A spin glass with unequal bonds on the maple-leaf lattice, repeating every 24 sites

The infinite maple-leaf lattice consists of the integer points (x, y) with x + 3y not divisible by 7, with metric R² = x² + xy + y². Spins σ = ±1 have H = −Σ J σσ′, with bonds on the pairs at R² = 1. The couplings have periods (6,−2) and (2,4). A cell's sites are a (4,−1), b (5,−1), c (1,0), d (2,0), e (3,0), f (4,0), g (5,0), h (0,1), i (1,1), j (2,1), k (3,1), l (5,1), m (6,1), n (0,2), o (2,2), p (3,2), q (4,2), r (5,2), s (6,2), t (1,3), u (2,3), v (3,3), w (4,3), x (1,4). Two letters name a bond, which may cross into the next cell. Unless listed, J = 1.

Sample 1: J = −1 on af, ci, gl, gn, mt, sx; J = −2 on as, bx, di, ko, lm, mn, ux, vw; J = 2 on de, fg, gh, hn, ot, ou, pv, st, uv; J = −3 on bh, cv, ej, lr, qw; J = 3 on ab, bg, cd, dj, kp, ms, rw.
Sample 2: J = −1 on as, de, ef, fg, fk, in, jk, mt, rs, uv; J = −2 on ax, bh; J = 2 on ab, ch, gh, gl, hn, lr, rw, st; J = −3 on bf, di, jo, lq, sx; J = 3 on af, cv, cw, dw, ek, lm, ms, pu, qw, ux.
Sample 3: J = −1 on ab, as, ch, dw, ej, fg, pu, qw; J = −2 on fk, kp, lm, qr; J = 2 on bg, bh, ci, di, gn, ij, ln; J = −3 on gl, sx; J = 3 on ax, de, lr, mr, pq, qv, tu.
Sample 4: J = −1 on ae, dj, fg, gl, hi, hn, in, ln, ou, st, tu, tx; J = −2 on bg, dw, ek, jo, mn; J = 2 on cw, de, ij, lm, ms, qr, rs; J = −3 on ab, gn, rw; J = 3 on bf, jk, kp, lr, mr, qv, uv.

Bound each sample's ground-state energy per cell, E₀, over all configurations of the infinite lattice.

Per cell, E = −S + 2W, where S is the sum of the strengths |J|, and W is that sum over the broken (positive) terms. A loop with a negative product of J is frustrated: it must break a bond. If such loops are weighted so that those through each term add to at most its strength, their total weight is at most W. Those tried here repeat no letter, and loops must close in the infinite lattice.

Sample 1 has S = 101. Its shortest candidates have 3 terms (abf, abx, aef, bgh, chi, dej, dij, ejk, ghn, jko, kop, lqr, mst, qrw, stx, tux), and the best weights give W ≥ 13. Breaking af, ax, ch, de, gh, ij, jk, mt, op, qr, tx in every cell would pay for these, but gives abxs no break. Allowing up to 4, 5, 6 terms (32, 50, 88 candidates) gives 15, 15, 16.
The certificate puts weight 2 on bgh, dej; 1 on abf, abx, chi, dij, ejk, kop, mst, qrw, tux, abxs, koup, fglqpk. So E₀ ≥ −101 + 2·16 = −69.
Setting σ = −1 only on c, d, j, l, o, p, q, t, u, v, and reversing all spins with each step of (6,−2) or (2,4), breaks af, bx, ch, de, gh, ij, jk, kp, mt, qr, tx, so W = 16 and E₀ = −69. The shortest loops proved 81% of W.

Sample 2 has S = 100. Its shortest candidates have 3 terms (abf, abx, aef, asx, bgh, cdi, dej, dij, ejk, hin, lqr, mrs, mst, puv, stx), and the best weights give W ≥ 14. Breaking ab, ae, as, bg, cd, ej, hi, ij, mr, mt, pv, qr, tx in every cell would pay for these, but gives bfgh no break. Allowing up to 4, 5, 6, 7, 8 terms (31, 55, 98, 165, 312 candidates) gives 16, 16, 16, 33/2, 17.
The certificate puts weight 2 on abf; 3/2 on lqwr; 1 on asx, bgh, cdi, dij, ejk, hin, mst, puv, stx; 1/2 on aef, lqr, mrs, aekf, bfgh, lmrq, fglqpk, bfedwrsx, bhcvqpux. So E₀ ≥ −100 + 2·17 = −66.
Setting σ = +1 only on b, c, d, g, h, j, l, m, n, s, and reversing all spins with each step of (2,4), breaks ab, as, bh, ci, ef, ej, fk, hi, ij, lr, mr, st, uv, so W = 17 and E₀ = −66. The shortest loops proved 82% of W.

Sample 3 has S = 89. Its shortest candidates have 3 terms (abf, abx, bfg, cdw, chi, dej, efk, ejk, gln, kop, lmn, lmr, lqr, opu, puv, qvw, stx), and the best weights give W ≥ 15. Breaking ab, bf, cd, ch, ef, ej, gn, lm, lq, op, pv, qw, st in every cell would pay for these, but gives aekf no break. Allowing up to 4, 5 terms (39, 63 candidates) gives 16, 17.
The certificate puts weight 2 on gln, lmr; 1 on abx, bfg, cdw, chi, kop, lqr, puv, qvw, aekf, deji, msxt, stux, defkj. So E₀ ≥ −89 + 2·17 = −55.
Setting σ = −1 only on l, p, q, v, x, and reversing all spins with each step of (2,4), breaks ab, ch, cw, ej, fg, fk, ln, lr, op, tx, uv, ux, vw, so W = 17 and E₀ = −55. The shortest loops proved 88% of W.

Sample 4 has S = 92. Its shortest candidates have 3 terms (abf, abx, aef, bgh, cdw, chi, dej, dij, efk, ejk, gln, hin, jko, mst, opu, qrw), and the best weights give W ≥ 13. Breaking af, ax, bh, cd, di, ef, ej, gl, hi, ko, mt, op, qw in every cell would pay for these, but gives abxs no break. Allowing up to 4, 5 terms (35, 61 candidates) gives 14, 15.
The certificate puts weight 1 on abf, abx, bgh, cdw, dij, ejk, efk, gln, hin, jko, mst, opu, qrw, cvqrw, lqvwr. So E₀ ≥ −92 + 2·15 = −62.
Setting σ = −1 only on b, d, e, f, n, o, t breaks af, bh, bx, cd, di, ej, fk, gl, hi, ko, mt, op, rw, so W = 15 and E₀ = −62. The shortest loops proved 87% of W.

All this took 0.4 s, with the cell's loops already listed.